Four strictly correlated electrons in a row of four model atoms

On a continuous line, the density ρ is a sum of normalized peaks, with weights 1 for exp(−3|x|), 1 for exp(−|x − 4|), 1 for exp(−2|x − 7|) and 1 for exp(−|x − 11|). Pairs at distance d repel with w = 1/(d + 1). V is the least mean repulsion of any plan, a joint distribution of the four positions with density ρ.

Bounds on the repulsion are rounded outwards (lower ones down, upper ones up), but the terms of a sum to the nearest. Gaps come from the printed numbers.

Let N(x) be the mean number to the left of x. For falling, convex w, Seidl's plan is optimal (Colombo, De Pascale and Di Marino): draw t uniformly from (0, 1), and put the electrons where N(x) = t, t + 1, t + 2 and t + 3. It keeps the count in every interval as steady as whole numbers allow. Here the electrons' territories meet at x = 1.00, 5.98 and 8.39.

To bound its energy, cut t into K equal slices. Since w is convex, a pair's mean repulsion in a slice is at least w at its mean distance (Jensen), and at most the chord of w there, drawn across all distances that the positions' ranges allow (w at the least, if they are unbounded). For K = 5, with the chords from unrounded positions:
t | ranges of the positions | mean positions | repulsion ≥ | ≤
0 to 0.2 | −∞ to −0.32, 1.00 to 3.08, 5.98 to 6.61, 8.39 to 10.09 | −0.67, 2.25, 6.35, 9.37 | 0.2551 + 0.1247 + 0.0906 + 0.1961 + 0.1232 + 0.2488 ≥ 1.038 | 1.284
0.2 to 0.4 | −0.32 to −0.08, 3.08 to 3.77, 6.61 to 6.91, 10.09 to 10.78 | −0.19, 3.47, 6.78, 10.47 | 0.2146 + 0.1255 + 0.0858 + 0.2320 + 0.1250 + 0.2132 ≥ 0.996 | 1.005
0.4 to 0.6 | −0.08 to 0.07, 3.77 to 4.22, 6.91 to 7.13, 10.78 to 11.22 | −0.007, 3.996, 7.017, 11.001 | 0.1999 + 0.1246 + 0.0833 + 0.2487 + 0.1249 + 0.2006 ≥ 0.982 | 0.986
0.6 to 0.8 | 0.07 to 0.29, 4.22 to 4.88, 7.13 to 7.46, 11.22 to 11.92 | 0.16, 4.51, 7.28, 11.53 | 0.1869 + 0.1232 + 0.0808 + 0.2653 + 0.1247 + 0.1905 ≥ 0.971 | 0.981
0.8 to 1 | 0.29 to 1.00, 4.88 to 5.98, 7.46 to 8.39, 11.92 to ∞ | 0.534, 5.416, 7.817, 12.917 | 0.17001 + 0.12073 + 0.07472 + 0.29403 + 0.11763 + 0.16393 ≥ 0.941 | 1.067

Averaging over the slices, with the last upper bound standing for V in gap/V:
K | V ≥ | V ≤ | gap/V | time
1 | 0.973 | 3.209 | 226% | 0.02 s
2 | 0.981 | 1.311 | 33% | 0.02 s
5 | 0.9856 | 1.0646 | 8.0% | 0.04 s
20 | 0.9874 | 0.9961 | 0.88% | 0.2 s
100 | 0.98773 | 0.98867 | 0.095% | 0.6 s
500 | 0.987800 | 0.987949 | 0.015% | 3 s

The dual certificate is the Kantorovich potential u, whose slope at x is the leftward force from the other electrons when one is at x. With u(−∞) = 0, uncertified and from unrounded positions:
x | ρ | N(x) | the others | u′ | u
−1 | 0.078 | 0.028 | 1.4, 6.1, 8.7 | 0.112 | 0.548
0 | 1.5 | 0.509 | 4.0, 7.0, 11.0 | 0.062 | 0.634
1 | 0.10 | 1.000 | −5.9, 6.0, 8.4 | 0.026 | 0.685
2 | 0.071 | 1.067 | −0.7, 6.3, 9.1 | −0.022 | 0.650
3 | 0.18 | 1.184 | −0.3, 6.6, 10.0 | 0.010 | 0.645
4 | 0.50 | 1.502 | 0.0, 7.0, 11.0 | 0.038 | 0.669
5 | 0.20 | 1.826 | 0.3, 7.5, 12.1 | 0.065 | 0.720
6 | 0.21 | 2.003 | −1.9, 1.0, 8.4 | 0.044 | 0.793
7 | 1.0 | 2.484 | 0.0, 4.0, 11.0 | −0.036 | 0.790
8 | 0.17 | 2.948 | 0.7, 5.7, 13.3 | −0.081 | 0.730
9 | 0.089 | 3.055 | −0.8, 1.8, 6.2 | −0.094 | 0.636
10 | 0.19 | 3.181 | −0.3, 3.0, 6.6 | −0.074 | 0.552
11 | 0.50 | 3.499 | 0.0, 4.0, 7.0 | −0.063 | 0.484
12 | 0.18 | 3.816 | 0.3, 4.9, 7.5 | −0.055 | 0.426
13 | 0.068 | 3.932 | 0.6, 5.6, 7.9 | −0.047 | 0.375
14 | 0.025 | 3.975 | 0.8, 5.9, 8.2 | −0.038 | 0.332

Moving the peaks, with their shapes fixed (K = 200):
centres | V ≥ | V ≤
0, 2, 3.5, 5.5 | 1.60375 | 1.60441
0, 3, 5.25, 8.25 | 1.22893 | 1.22949
0, 6, 10.5, 16.5 | 0.70365 | 0.70395
0, 8, 14, 22 | 0.54497 | 0.54533